Three-spin clusters in a Heisenberg magnet on an infinite strip of fused hexagons

Site i has spin sᵢ and spin vector Sᵢ (ħ = 1). H is the sum of h over all shifts of the site numbers by multiples of 4. Enclose the ground-state energy per cell, e₀, for
  (a) h = S₁·S₂ + S₁·S₃ + S₂·S₄ + 2S₃·S₅ + 2S₄·S₆, with all spins 1/2
  (b) h = 2S₁·S₂ + 3S₁·S₃ + 3S₂·S₄ + S₃·S₅ + S₄·S₆, with all spins 1/2
  (c) h = S₁·S₂ + S₁·S₃ + S₂·S₄ + 3S₃·S₅ + 3S₄·S₆, with all spins 1/2
  (d) h = 5S₁·S₂ + S₁·S₃ + S₂·S₄ + S₃·S₅ + S₄·S₆, with all spins 1/2

Bounds are rounded outwards (lower ones down, upper ones up). Percentages come from the rounded numbers as printed.

(a) Giving each term its own lowest eigenvalue, e₀ ≥ −21/4. On the doublets of three spins ½, the swaps 2Sᵢ·Sⱼ + ½ act as reflections in mirrors 60° apart. So a cluster with couplings u, v, w has the levels −(u + v + w)/4 ± R/2, with R² = u² + v² + w² − uv − uw − vw, and a quartet at (u + v + w)/4. Translates of a term count as the same term. Split h into these parts:
  S₁·S₃ + (4/3)S₃·S₅ has R² = 1 + 16/9 − 4/3 = 13/9, minimum −7/12 − √13/6
  S₂·S₄ + (4/3)S₄·S₆ has R² = 13/9, minimum −7/12 − √13/6
  (2/3)S₃·S₅ + (1/2)S₅·S₆ has R² = 4/9 + 1/4 − 1/3 = 13/36, minimum −7/24 − √13/12
  (2/3)S₄·S₆ + (1/2)S₅·S₆ has R² = 13/36, minimum −7/24 − √13/12
The shared terms add up: 4/3 + 2/3 = 2 for S₃·S₅, S₄·S₆; 1/2 + 1/2 = 1 for S₁·S₂. So e₀ ≥ −7/4 − √13/2 ≥ −3.5528.

For an upper bound, take the state, repeated every four sites, with
  the singlets S₃·S₅ = S₄·S₆ = −3/4
A bond between separate factors of the state gives ⟨Sᵢᶻ⟩⟨Sⱼᶻ⟩. This gives ⟨h⟩ = 2·(−3/4) + 2·(−3/4) = −3.

Hence −3.5528 ≤ e₀ ≤ −3, a gap of 18% of the trial energy's depth below the spectrum's mean (at 0). A ring of 12 sites gives −3.190 (uncertified).

(b) Term by term, e₀ ≥ −15/2. Split h into these parts:
  S₁·S₂ + (3/2)S₁·S₃ has R² = 1 + 9/4 − 3/2 = 7/4, minimum −5/8 − √7/4
  S₁·S₂ + (3/2)S₂·S₄ has R² = 7/4, minimum −5/8 − √7/4
  (3/2)S₁·S₃ + S₃·S₅ has R² = 9/4 + 1 − 3/2 = 7/4, minimum −5/8 − √7/4
  (3/2)S₂·S₄ + S₄·S₆ has R² = 7/4, minimum −5/8 − √7/4
Here 1 + 1 = 2 for S₁·S₂; 3/2 + 3/2 = 3 for S₁·S₃, S₂·S₄. So e₀ ≥ −5/2 − √7 ≥ −5.1458.

For an upper bound, take the state, repeated every four sites, with
  the singlets S₁·S₃ = S₂·S₄ = −3/4
This gives ⟨h⟩ = 3·(−3/4) + 3·(−3/4) = −9/2 = −4.5.

Hence −5.1458 ≤ e₀ ≤ −4.5, a gap of 14% of the trial energy's depth below the spectrum's mean (at 0). A ring of 12 sites gives −4.731.

(c) Term by term, e₀ ≥ −27/4. Split h into these parts:
  S₁·S₃ + 2S₃·S₅ has R² = 1 + 4 − 2 = 3, minimum −3/4 − √3/2
  S₂·S₄ + 2S₄·S₆ has R² = 3, minimum −3/4 − √3/2
  S₃·S₅ + (1/2)S₅·S₆ has R² = 1 + 1/4 − 1/2 = 3/4, minimum −3/8 − √3/4
  S₄·S₆ + (1/2)S₅·S₆ has R² = 3/4, minimum −3/8 − √3/4
Here 2 + 1 = 3 for S₃·S₅, S₄·S₆; 1/2 + 1/2 = 1 for S₁·S₂. So e₀ ≥ −9/4 − 3√3/2 ≥ −4.8481.

For an upper bound, take the state, repeated every four sites, with
  the singlets S₃·S₅ = S₄·S₆ = −3/4
This gives ⟨h⟩ = 3·(−3/4) + 3·(−3/4) = −9/2 = −4.5.

Hence −4.8481 ≤ e₀ ≤ −4.5, a gap of 7.7% of the trial energy's depth below the spectrum's mean (at 0). A ring of 12 sites gives −4.612.

(d) Term by term, e₀ ≥ −27/4. Split h into these parts:
  S₁·S₂ + S₁·S₃ has R² = 1 + 1 − 1 = 1, minimum −1
  (4/3)S₁·S₂ + S₂·S₄ has R² = 16/9 + 1 − 4/3 = 13/9, minimum −7/12 − √13/6
  S₃·S₅ + (4/3)S₅·S₆ has R² = 1 + 16/9 − 4/3 = 13/9, minimum −7/12 − √13/6
  S₄·S₆ + (4/3)S₅·S₆ has R² = 13/9, minimum −7/12 − √13/6
Here 1 + 4/3 + 4/3 + 4/3 = 5 for S₁·S₂. So e₀ ≥ −11/4 − √13/2 ≥ −4.5528.

For an upper bound, take the state, repeated every four sites, with
  the singlet S₁·S₂ = −3/4
  S₃ᶻ = S₄ᶻ = 1/2
This gives ⟨h⟩ = 5·(−3/4) = −15/4 = −3.75.

Hence −4.5528 ≤ e₀ ≤ −3.75, a gap of 21% of the trial energy's depth below the spectrum's mean (at 0). A ring of 12 sites gives −4.160.